Klein–Gordon levels of a spinless particle in an inverse square root, from both sides

In the continuum in three dimensions (ħ = c = 1, unit mass), (E − V)²ψ = (1 − ∇²)ψ with V = −0.25/√r. Bound the lowest positive E for ℓ = 0, ℓ = 1 and ℓ = 2. Errors are relative to the binding energy 1 − E.

Bounds are rounded outwards (lower ones down, upper ones up). Errors come from the printed numbers.

In each sector, and for any φ(r), completing a square gives 1 − ∇² ≥ M = 1 + φ′ + (2ℓ + 2)φ/r − φ². A solution needs (E − V)² ≥ M somewhere, and V ≤ 0, so E ≥ inf L with L = V + √M. From above, a trial energy E < 1 is at or above the level once ⟨(E − V)²⟩ ≥ 1 + ⟨p²⟩ in some state, so any reduced radial function u gives E ≤ ⟨V⟩ + √(1 + ⟨p²⟩ − ⟨V²⟩ + ⟨V⟩²). From a simple start, and with coefficients from convex optimization, each step adds the term that does best and can be rounded and proved in interval arithmetic, with near ties going to the shorter formula. A few of the others, picked by rank, are compared with it, using unrounded and uncertified optima. The tables give L at a few radii, the lower bound's error, and the time to round and prove it. Errors are measured from the middle of a validated node count's interval.

Take ℓ = 0.
1. With φ = 0.26, M = 0.52/r + 0.9324 and L ≥ 0.9057, tightest at r ≈ 4.1.
2. Adding r/(5 + r) removes 92% of the error. That gain would be 95% as large with 1/(2 + r) and 52% with r/√(400 + r²). With φ = 0.15 + 0.199r/(5 + r), M = 0.3/r + 0.9775 + 0.597/(5 + r) − 0.0597r/(5 + r) − 0.199r/(5 + r)² − 0.039601r²/(5 + r)² and L ≥ 0.91142, tightest at r ≈ 2.4 and 11.
3. Adding r/(0.5 + r) removes 82% of the error. That gain would be 88% as large with r/(0.25 + r²) and 26% with e^(−0.1r). With φ = 0.067 + 0.166r/(5 + r) + 0.10625r/(0.5 + r), φ′ + 2φ/r = 0.134/r + 0.166(15 + 2r)/(5 + r)² + 0.2125(3 + 4r)/(1 + 2r)² and L ≥ 0.911827, tightest at r ≈ 1.7 and 6.6.
4. Adding r/(100 + r²) removes 76% of the error. That gain would be 90% as large with r e^(−0.1r) and 20% with e^(−0.5r). With φ = 0.068 + 0.1883r/(5 + r) + 0.1018r/(0.5 + r) − 0.198r/(100 + r²), φ′ + 2φ/r = 0.136/r + 0.1883(15 + 2r)/(5 + r)² + 0.2036(3 + 4r)/(1 + 2r)² − 0.198(300 + r²)/(100 + r²)² and L ≥ 0.911893, tightest at r ≈ 5.5.
A node count gives 0.9119137 < E < 0.9119138.
step | L(0.9) | L(2.7) | L(5.2) | L(8.8) | L(10) | error | time
1 | 0.9654 | 0.9085 | 0.9064 | 0.9115 | 0.9131 | 7.1% | 20 ms
2 | 0.91836 | 0.91147 | 0.91166 | 0.91146 | 0.91143 | 0.56% | 80 ms
3 | 0.912102 | 0.911893 | 0.911852 | 0.911900 | 0.911993 | 0.098% | 0.2 s
4 | 0.911976 | 0.911937 | 0.911894 | 0.911918 | 0.911920 | 0.024% | 0.3 s
u = r e^(−0.25r) has ⟨p²⟩ = 1/16 = 0.0625, ⟨V⟩ = −3√2 √π/64 ≈ −0.117498 and ⟨V²⟩ = 1/64 = 0.015625, so the root is about 1.029894 and E ≤ 0.91240 (0.55%). u = r e^(−0.275√(r² + 4)) has ⟨p²⟩ ≈ 0.0614179, ⟨V⟩ ≈ −0.1175119 and ⟨V²⟩ ≈ 0.0153654, so the root is about 1.0294958 and E ≤ 0.911984 (0.080%). The Schrödinger level, near 0.91308 with its rest mass, is too high by about 1.3%.

Take ℓ = 1.
1. With φ = 0.2, M = 0.8/r + 0.96 and L ≥ 0.9407, tightest at r ≈ 9.8.
2. Adding r/(10 + r) removes 97% of the error. That gain would be 97% as large with e^(−0.1r). With φ = 0.11 + 0.1659r/(10 + r), M = 0.44/r + 0.9879 + 0.8295/(10 + r) − 0.036498r/(10 + r) − 0.1659r/(10 + r)² − 0.02752281r²/(10 + r)² and L ≥ 0.942732, tightest at r ≈ 6.9 and 17.
3. Adding r/(25 + r²) removes 84% of the error. That gain would be 83% as large with e^(−0.5r). With φ = 0.0876 + 0.19108r/(10 + r) + 0.1145r/(25 + r²), φ′ + 4φ/r = 0.3504/r + 0.38216(25 + 2r)/(10 + r)² + 0.1145(125 + 3r²)/(25 + r²)² and L ≥ 0.942785, tightest at r ≈ 8.1 and 16.
A node count gives 0.9427952 < E < 0.9427953.
step | L(3) | L(7.2) | L(12) | L(17) | L(30) | error | time
1 | 0.9632 | 0.9418 | 0.9411 | 0.9429 | 0.9477 | 3.7% | 10 ms
2 | 0.94449 | 0.942736 | 0.942751 | 0.942733 | 0.942961 | 0.11% | 80 ms
3 | 0.942791 | 0.942787 | 0.942790 | 0.942786 | 0.942947 | 0.018% | 0.2 s
u = r² e^(−0.2r) has ⟨p²⟩ = 1/25 = 0.04, ⟨V⟩ = −7√10 √π/512 ≈ −0.076631 and ⟨V²⟩ = 1/160 = 0.00625, so the root is about 1.019619 and E ≤ 0.94299 (0.34%). u = r^2.35 e^(−0.231r) has ⟨p²⟩ ≈ 0.0389698, ⟨V⟩ ≈ −0.0763279 and ⟨V²⟩ ≈ 0.0061436, so the root is about 1.0191428 and E ≤ 0.942815 (0.035%).

Take ℓ = 2.
1. With φ = 0.18, M = 1.08/r + 0.9676 and L ≥ 0.9547, tightest at r ≈ 18.
2. Adding r/(10 + r) removes 95% of the error. That gain would be 99% as large with r e^(−0.02r). With φ = 0.072 + 0.1547r/(10 + r), M = 0.432/r + 0.994816 + 1.0829/(10 + r) − 0.0222768r/(10 + r) − 0.1547r/(10 + r)² − 0.02393209r²/(10 + r)² and L ≥ 0.955823, tightest at r ≈ 20.
3. Adding e^(−0.1r) removes 92% of the error. That gain would be 90% as large with r/(50 + r). With φ = 0.017 + 0.22751r/(10 + r) + 0.0505e^(−0.1r), φ′ + 6φ/r = 0.102/r + 0.45502(35 + 3r)/(10 + r)² + 0.00505(60/r − 1)e^(−0.1r) and L ≥ 0.9558751, tightest at r ≈ 18 and 35.
A node count gives 0.95587969 < E < 0.95587970.
step | L(7) | L(13) | L(19) | L(27) | L(40) | error | time
1 | 0.9647 | 0.9557 | 0.9548 | 0.9557 | 0.9578 | 2.7% | 20 ms
2 | 0.955867 | 0.955890 | 0.955825 | 0.955896 | 0.956293 | 0.13% | 70 ms
3 | 0.9558890 | 0.9558839 | 0.9558754 | 0.9558783 | 0.9558781 | 0.010% | 0.2 s
u = r³ e^(−0.17r) has ⟨p²⟩ = 0.0289, ⟨V⟩ = −231√34 √π/40960 ≈ −0.058286 and ⟨V²⟩ = 17/4800 ≈ 0.003542, so the root is about 1.014276 and E ≤ 0.95599 (0.25%). u = r^3.58 e^(−0.206r) has ⟨p²⟩ ≈ 0.02998045, ⟨V⟩ ≈ −0.05893269 and ⟨V²⟩ ≈ 0.00359637, so the root is about 1.01481877 and E ≤ 0.9558861 (0.015%).

Without the node counts, the best bounds above put the steps from one of these levels to the next between 0.03080 and 0.03093, and between 0.013060 and 0.013102.